Weighted clusters for the spin-1/2 XXZ model in a field on the line graph of the simple cubic lattice, J = (1, 1), Δ = 3, h = 7

Spins 1/2 sit on the infinite line graph of the simple cubic lattice (a site on each of its bonds, with two sites joined if those bonds meet). Its 3D cell has three sites (A1 to A3), and A2(0,1,0) is A2 shifted by (0,1,0) cells. Each cell's 15 bonds form two symmetry classes:
class 1, J₁ = 1: A1–A2, A1–A2(0,1,0), A1–A2(0,0,1), A1–A2(0,1,1), A1–A3, A1–A3(1,0,0), A1–A3(0,1,0), A1–A3(1,1,0), A2–A3, A2–A3(1,0,0), A2–A3(0,0,−1), A2–A3(1,0,−1) (making a connected net)
class 2, J₂ = 1: A1–A1(0,1,0), A2–A2(0,0,1), A3–A3(1,0,0) (making chains)
H = Σ J (SˣᵢSˣⱼ + SʸᵢSʸⱼ + Δ SᶻᵢSᶻⱼ) − h Σ Sᶻᵢ counts each bond once, with Δ = 3, h = 7 and ħ = 1. Bound the ground-state energy per site, e.

Bounds are rounded outwards (lower ones down, upper ones up), and a tiny safety margin can shift even round values. Gaps and percentages come from the printed numbers.

Let t₁, t₂ be the means of ⟨SˣSˣ + SʸSʸ⟩ over each class, z₁, z₂ those of ⟨SᶻSᶻ⟩ over each class and m that of ⟨Sᶻ⟩ over the sites. Then e = 4t₁ + t₂ + 12z₁ + 3z₂ − 7m. Let each bond take the field 0.7 |J| from each end. One bond splits by its total Sᶻ, with levels −1.25, −0.25, 0.05, 1.45. Term by term, e ≥ −5 × 1.25 = −6.2500.

Any state bounds e from above. These repeat a unit along the given cell vectors, perhaps with commuting or disjoint gates on top, so that interval arithmetic can evaluate them on the infinite lattice.
optimized unit | repeated by | e ≤
three unentangled spins | (1,0,0) (0,1,0) (0,0,1) | −1.4166
three spins with 15 commuting gates exp(−iθSᶻSᶻ), one a bond, in local axes | (1,0,0) (0,1,0) (0,0,1) | −1.5326
one 12-site cluster | (1,1,0) (1,0,−2) (1,−1,0) | −1.5072
one 12-site cluster joined by three 4-site gates | (1,1,0) (1,0,−2) (1,−1,0) | −1.5374

For Anderson's cluster bound, spread one cell's total couplings, 12 for t₁, 3 for t₂, 36 for z₁, 9 for z₂ and −21 for m, over the matching terms in a cluster, to make an operator W. Averaged over its symmetry copies, ⟨W⟩ = 3e in the ground state, so e ≥ λ/3 for its lowest eigenvalue λ. The weights can be tuned, and other terms added with weights that cancel over equivalent places, since neither changes that average. These are six of 50 clusters tried with tuned weights, each the best trade-off of bound and simplicity in its size range, except V, picked as a weaker contrast:
I, a 5-site simplex: A1, A2, A3, A1(0,−1,0), A3(1,0,0)
II, a 6-site simplex: A1, A2, A3, A1(0,−1,0), A2(0,0,1), A3(1,0,0)
III, a tetrahedron with five of its 22 neighbours: A1, A2, A1(0,−1,0), A2(0,0,1), A2(0,0,−1), A3, A3(1,0,0), A1(0,0,−1), A1(0,−1,−1)
IV, a 6-site simplex with six of its 30 neighbours: A1, A2, A3, A1(0,−1,0), A2(0,0,1), A3(1,0,0), A2(0,0,−1), A2(0,0,2), A1(0,0,−1), A3(0,0,−1), A1(0,−1,−1), A3(1,0,−1)
V, a 6-site simplex with six of its 30 neighbours: A1, A2, A3, A1(0,−1,0), A2(0,0,1), A3(1,0,0), A1(0,1,0), A2(0,0,−1), A3(−1,0,0), A1(0,−2,0), A2(0,0,2), A3(2,0,0)
VI, a class-1 square with ten of its 16 neighbours: A1, A2, A1(0,0,−1), A2(0,1,0), A1(0,−1,0), A1(0,−1,−1), A3, A3(1,0,0), A3(0,0,−1), A3(1,0,−1), A2(0,0,1), A2(0,0,−1), A2(0,1,1), A2(0,1,−1)

The table has certified lower bounds on e, with the number of free weights in brackets. The gap is from a row's best bound to the best trial state's energy, relative to that energy's magnitude, 1.5374.
cluster | sites | bonds by class | equal weights | tuned weights | added pair terms | added three-site terms | gap | seconds
I | 5 | 8+2 | −1.9501 | −1.9501 (3) | none free | −1.9501 (7) | 27% | 0.1
II | 6 | 12+3 | −1.7501 | none free | none free | none free | 14% | 0.2
III | 9 | 16+5 | −2.4111 | −1.7310 (25) | −1.7308 (29) | −1.7243 (114) | 12% | 3
IV | 12 | 24+7 | −2.3840 | −1.6837 (23) | −1.6836 (29) | −1.6818 (130) | 9.4% | 35
V | 12 | 12+9 | −3.2902 | −1.7501 (3) | none free | −1.7501 (4) | 14% | 4
VI | 14 | 28+8 | −2.5524 | −1.6823 (30) | −1.6816 (62) | not run | 9.4% | 50
On VI, tuned weights close 86% of the gap from −2.5524 and added pair terms 0.069%. The 9 sites of III beat the 12 of V by 0.0258.

Number the sites of II from 1 to 6. Equal weights put 1 for t₁ on 1–2, 1–3, 1–5, 1–6, 2–3, 2–4, 2–6, 3–4, 3–5, 4–5, 4–6, 5–6; 1 for t₂ on 1–4, 2–5, 3–6; 3 for z₁ on 1–2, 1–3, 1–5, 1–6, 2–3, 2–4, 2–6, 3–4, 3–5, 4–5, 4–6, 5–6; 3 for z₂ on 1–4, 2–5, 3–6; −3.5 for m on 1, 2, 3, 4, 5, 6. For total Sᶻ = −1, 0, 1, 2, 3, W's lowest levels are 1.7500, −3.7500, −5.2500, −3.7500, 0.7500, and no other sector goes below the least of them. Interval Cholesky factorization proves W ≥ −5.2501, so e ≥ −1.7501.

The best lower bound is the table's entry for VI with added pair terms, whose certificate isn't printed. So −1.6816 ≤ e ≤ −1.5374, which is 0.1208 to 0.2650 below the unentangled state's −1.4166.
uncertified mean | optimum of cluster VI | best trial state | difference × coefficient in e
t₁ | −0.0585 | −0.0400 | 0.0740
t₂ | −0.0754 | −0.0315 | 0.0439
z₁ | −0.0022 | −0.0032 | −0.0120
z₂ | −0.0126 | −0.0471 | −0.1035
m | 0.1869 | 0.1667 | 0.1414
The last column adds up to 0.1438, which differs from cluster VI's gap of 0.1442 owing to rounding.

Retuning cluster IV, without added terms, at other values of h gives these bounds, beside some of its uncertified means:
h | e ≥ | m
1 | −1.0419 | 0.02
3 | −1.1255 | 0.08
5 | −1.3329 | 0.15
9 | −2.0597 | 0.19
11 | −2.5560 | 0.34
15 | −3.9110 | 0.34
Used as a trial state at another h, the original ground state has energy e + (−m)(h − 7), which can't be below that row's bound. Since e ≤ −1.5374, h = 11 gives m ≤ (−2.5560 + 1.5374)/(−4) ≤ 0.255 and h = 3 gives m ≥ (−1.1255 + 1.5374)/4 ≥ 0.102.